Spectral gap of a quantum graph with 14 vertices and 16 wires

The wires are AD, EF, EH, HM, IN of length 1; AB, AC, DG, FH of length 2; BC, BJ, DK, FI, GI of length 3; CE, GL of length 4. The Hamiltonian is −d²/dx², with ψ continuous and outgoing slopes that add up to zero at each vertex, so λ₁ = 0. Bound the gap λ₂. Which wire's length matters most?

Bounds are rounded outwards (lower ones down, upper ones up). Percentages and ratios come from the printed bounds.

Cutting BJ, DK, GL, HM or IN disconnects the graph, so rearrangement compares it only with an interval of the same length 36 (Nicaise): λ₂ ≥ π²/1296 ≥ 0.00761.

From above, take ψ linear on each wire, with A = 5, B = 7, C = 3, D = 4, E = −7, F = −8, G = 0, H = −8, I = −6, J = 9, K = 5, L = 0, M = −8, N = −6.

wire | ℓ | ∫ψ′² | ∫ψ | ∫ψ²
AB | 2 | 2 | 12 | 218/3
AC | 2 | 2 | 8 | 98/3
AD | 1 | 1 | 9/2 | 61/3
BC | 3 | 16/3 | 15 | 79
BJ | 3 | 4/3 | 24 | 193
CE | 4 | 25 | −8 | 148/3
DG | 2 | 8 | 4 | 32/3
DK | 3 | 1/3 | 27/2 | 61
EF | 1 | 1 | −15/2 | 169/3
EH | 1 | 1 | −15/2 | 169/3
FH | 2 | 0 | −16 | 128
FI | 3 | 4/3 | −21 | 148
GI | 3 | 12 | −9 | 36
GL | 4 | 0 | 0 | 0
HM | 1 | 0 | −8 | 64
IN | 1 | 0 | −6 | 36
all | 36 | 181/3 | −2 | 3130/3

With its mean removed, λ₂ ≤ (181/3)/(3130/3 − (−2)²/36) = 543/9389 ≤ 0.05784.

On all such functions, ∫ψ′² − 0.057∫ψ² has the diagonal (1.905, 1.015, 0.9123, 1.719, 2.136, 1.719, 0.9123, 2.424, 1.534, 0.2763, 0.2763, 0.174, 0.981, 0.981) and the off-diagonals −1.0095 for ℓ = 1, −0.519 for ℓ = 2, −0.3618 for ℓ = 3 and −0.288 for ℓ = 4. Of its pivots 1.91, 0.873, 0.481, 0.707, 1.87, 1.17, 0.503, 0.837, 0.837, −0.638, 0.284, 0.080, 0.071, 0.013, one is negative, so these functions' gap exceeds 0.057. The rest of a general ψ vanishes at the vertices, adds its energy without a cross term, and costs at least π²/16. By Cauchy–Schwarz, 1/λ₂ ≤ 1/0.057 + 16/π², so λ₂ ≥ 0.05217. Dividing the wires into equal elements, the same two arguments give:

length | nodes | lower | upper | width/upper | time
1 | 34 | 0.05580 | 0.05613 | 0.59% | 2 ms
1/2 | 70 | 0.055848 | 0.055928 | 0.14% | 3 ms
1/4 | 142 | 0.055858 | 0.055879 | 0.038% | 10 ms
1/8 | 286 | 0.0558612 | 0.0558662 | 0.0089% | 60 ms

On a wire of length ℓ, a solution of energy k² is fixed by its end values, which allows an exact count. The number of levels below k² is Σ⌊kℓ/π⌋ plus the number of negative Gaussian pivots of the vertex matrix with diagonal Σ cot kℓ and off-diagonals −1/sin kℓ.

Here every kℓ is below π, so only the pivots count.

k | pivots, A to N | count
0.23635 | 8.06, 3.69, 2.01, 2.97, 7.84, 4.95, 2.09, 3.44, 3.37, −3.15, 1.17, 0.304, 0.281, 0.00010 | 1
0.23636 | 8.06, 3.69, 2.01, 2.97, 7.84, 4.95, 2.09, 3.44, 3.37, −3.16, 1.17, 0.304, 0.281, −0.00050 | 2

The count alone gives 0.0558613 ≤ λ₂ ≤ 0.0558661, and its lower bound is 7.3 times the first one.

Shortening a wire cannot lower λ₂. Here each in turn loses a length of 1/2.

wire | trial ψ at its vertices | new λ₂ ≥ | new λ₂ ≤ | change of midpoint
CE | 3, −7 | 0.059428 | 0.059429 | +6.4%
GI | 0, −6 | 0.057724 | 0.057725 | +3.3%
BC | 7, 3 | 0.057388 | 0.057389 | +2.7%
DG | 4, 0 | 0.057657 | 0.057658 | +3.2%
AB | 5, 7 | 0.057274 | 0.057275 | +2.5%
AC | 5, 3 | 0.056606 | 0.056607 | +1.3%
BJ | 7, 9 | 0.057807 | 0.057808 | +3.5%
FI | −8, −6 | 0.057336 | 0.057337 | +2.6%
AD | 5, 4 | 0.056721 | 0.056722 | +1.5%
DK | 4, 5 | 0.056447 | 0.056448 | +1.0%
EF | −7, −8 | 0.057566 | 0.057567 | +3.0%
EH | −7, −8 | 0.057654 | 0.057655 | +3.2%
FH | −8, −8 | 0.057411 | 0.057412 | +2.8%
GL | 0, 0 | 0.055866 | 0.055867 | unresolved
HM | −8, −8 | 0.057394 | 0.057395 | +2.7%
IN | −6, −6 | 0.056741 | 0.056742 | +1.6%

Among these, the largest rise is 6.4%, for CE.